A moment hierarchy for spins 5/2 on a polyhedron of 20 triangles and 3 quadrilaterals

All 15 sites have spin s = 5/2. H = Σ J Sᵢ·Sⱼ over 36 bonds:
J = 1 on the path 1–2–…–15, 1–4, 1–5, 2–5, 2–7, 2–14, 2–15, 3–15, 4–9, 4–12, 4–15, 5–7, 5–9, 6–9, 7–10, 7–14, 8–10, 9–12, 10–12, 10–14, 11–14, 12–15, 13–15
It has 4.7×10¹¹ states and 12 site symmetries. Enclose its ground-state energy E₀.

Bounds, including those in the coupled state's steps, are rounded outwards (lower ones down, upper ones up). Gaps and percentages come from the printed bounds.

Luttinger–Tisza. As a matrix, J + diag(μ) ⪰ 0 for μ = 1.74 on {1,3,6,8,11,13}, 3.74 on {2,4,7,9,12,14} and 2.01 on {5,10,15}. Then H + ½Σ μSᵢ² is a sum of squares, and E₀ ≥ −½Σ μ s(s+1) = −½(6×1.74×8.75 + 6×3.74×8.75 + 3×2.01×8.75) ≥ −170.24. With s² instead, unentangled states have ⟨H⟩ ≥ −121.60.

Or split H into solvable pieces and their symmetry images, and add up the minima. S(A) sums the spins on the sites A:
  0.5 S(1,3)·S(2,4) ≥ −0.5×5×(5 + 1) = −15; likewise S(6,8)·S(7,9) and S(11,13)·S(12,14)
  0.25 S(1,2,5)² ≥ 0.25×(1/2)×(3/2) = 0.1875 [12 images]
  0.25 S(2,5,7)² ≥ 0.25×(1/2)×(3/2) = 0.1875; likewise S(2,14,15)², S(4,5,9)², S(4,12,15)², S(7,10,14)² and S(9,10,12)²
  0.25 S(2,7,14)² ≥ 0.25×(1/2)×(3/2) = 0.1875; likewise S(4,9,12)²
Pairs in several pieces get their full J: 2×0.5 = 1 on 1–2, 1–5, 2–5, 2–7 (and pairs equivalent by symmetry). Subtract the squares' s(s+1) terms, 15×8.75 = 131.25. So E₀ ≥ −3×15 + 12×0.1875 + 6×0.1875 + 2×0.1875 − 131.25 = −172.5. Luttinger–Tisza's optimum would make 0.25 S(2,5,7)² ≈ 0.00, below its minimum.

From above, couple spins of sizes a and b to c (a ⊗ b → c), step by step. In a coupled state Sᵢ acts as gᵢS(A) (projection theorem), with g = 1 at first. Joining A to B adds the energy K times the product S(A)·S(B), where K = Σ J gᵢgⱼ over the bonds between them:
  Align S(2,4,10,13) to 10: g = 1/4.
  Align S(3,5,12,14) to 10: g = 1/4.
  Align S(6,8) to 5: g = 1/2.
  Align S(7,9) to 5: g = 1/2.
  S₁ with S(2,4,10,13), 5/2 ⊗ 10 → 15/2: product (63.75 − 8.75 − 110)/2 = −27.5, K = 2×1×(1/4) = 0.5, energy −13.75; g scales by (8.75 − 27.5)/63.75 = −5/17 and 22/17.
  S(3,5,12,14) with S₁₁, 10 ⊗ 5/2 → 15/2: product (63.75 − 110 − 8.75)/2 = −27.5, K = 2×1×(1/4) = 0.5, energy −13.75; g scales by (110 − 27.5)/63.75 = 22/17 and −5/17.
  S(1,2,4,10,13) with S(3,5,11,12,14), 15/2 ⊗ 15/2 → 5: product (30 − 63.75 − 63.75)/2 = −48.75, K = 2×1×(−5/17)×(11/34) + 10×1×(11/34)×(11/34) = 495/578, energy < −41.74; g scales by 1/2 and 1/2.
  S(1…5,10…14) with S₁₅, 5 ⊗ 5/2 → 5/2: product (8.75 − 30 − 8.75)/2 = −15, K = 6×1×(11/68) = 33/34, energy −495/34; g scales by (30 − 15)/8.75 = 12/7 and −5/7.
  S(1…5,10…15) with S(6,8), 5/2 ⊗ 5 → 15/2: product (63.75 − 8.75 − 30)/2 = 12.5, K = 2×1×(33/119)×(1/2) = 33/119, energy 825/238; g scales by (8.75 + 12.5)/63.75 = 1/3 and 2/3.
  S(1…6,8,10…15) with S(7,9), 15/2 ⊗ 5 → 5/2: product (8.75 − 63.75 − 30)/2 = −42.5, K = 8×1×(11/119)×(1/2) + 4×1×(1/3)×(1/2) = 370/357, energy −925/21.
So E₀ ≤ −2×13.75 − 41.74 − 495/34 + 825/238 − 925/21 < −124.38, with S = 5/2.

Matrix-product states of spin 1/2 keeping 10, 30, 100 and 300 multiplets (33 s) certify E₀ ≤ −130.45, −134.25, −135.12 and −135.23. From below, minimize ⟨H⟩ over moments that obey ⟨O†O⟩ ≥ 0 for O in a growing span of operators, and two commutator conditions that any ground state meets. Quadratics are Sᵢ·Sⱼ, Sᵢ×Sⱼ and the symmetric traceless tensors SᵢᵃSⱼᵇ (also with i = j). Gaps are relative to the best trial energy, −135.23:
  the identity and the 15 spins, which is Luttinger–Tisza with the best μ (16 moments, <0.1 s): E₀ ≥ −169.69, gap 25%
  + quadratics on the 36 bonds (220 moments, 0.1 s): E₀ ≥ −138.92, gap 2.7%
  + quadratics on 90 pairs within distance 2 (563 moments, 0.5 s): E₀ ≥ −137.11, gap 1.4%
  + quadratics on all 105 pairs (590 moments, 0.7 s): E₀ ≥ −136.98, gap 1.3%
  + ⟨[H, Sᵢ·Sⱼ×Sₖ]⟩ = 0 (590 moments, 0.6 s): E₀ ≥ −136.86, gap 1.2%
  + ⟨[O†, [H, O]]⟩ ≥ 0 (590 moments, 2 s): E₀ ≥ −136.69, gap 1.1%
So −9.113 ≤ E₀/15 ≤ −9.015. Entanglement gains at least −121.6 + 135.23 = 13.63, and the enclosure's width, 1.46, is 11% of that.

The quadratics gain 32.71 in reaching −136.98. That bound falls to −140.76 (12% of the gain lost) without Sᵢ·Sⱼ, falls to −162.26 (77% of the gain lost) without Sᵢ×Sⱼ and barely changes without the tensors.

Uncertified mean ⟨Sᵢ·Sⱼ⟩ in the last relaxation (trial state in brackets), for 60 of the 105 pairs:
  distance 1: −6.06 (−6.05) on 12 pairs like 1–2, −0.61 (−0.42) on 6 pairs like 1–5, −3.41 (−3.41) on 12 pairs like 2–5, −3.25 (−3.20) on 6 pairs like 2–7
  distance 2: 3.15 (3.18) on 3 pairs like 1–3, −5.95 (−6.02) on 3 pairs like 1–6, 5.16 (5.12) on 12 pairs like 1–7
  distance 3: −3.17 (−3.18) on 6 pairs like 1–8
The pieces' gap of 28% arises as the trial state's unrounded correlations give 0.5 S(1,3)·S(2,4) ≈ −12.1 against −15, 0.25 S(1,2,5)² ≈ 1.6 against 0.1875, 0.25 S(2,5,7)² ≈ 1.6 against 0.1875 and 0.25 S(2,7,14)² ≈ 1.8 against 0.1875.

With ⟨H⟩ at most the trial energy, quadratics and commutators certify that in any ground state ⟨Sᵢ·Sⱼ⟩, averaged over the 6 pairs like 1–5, is in [−1.7, 0.49], which leaves its sign open. Likewise S(S+1) ≤ 12.5, so the total spin is at most 5/2.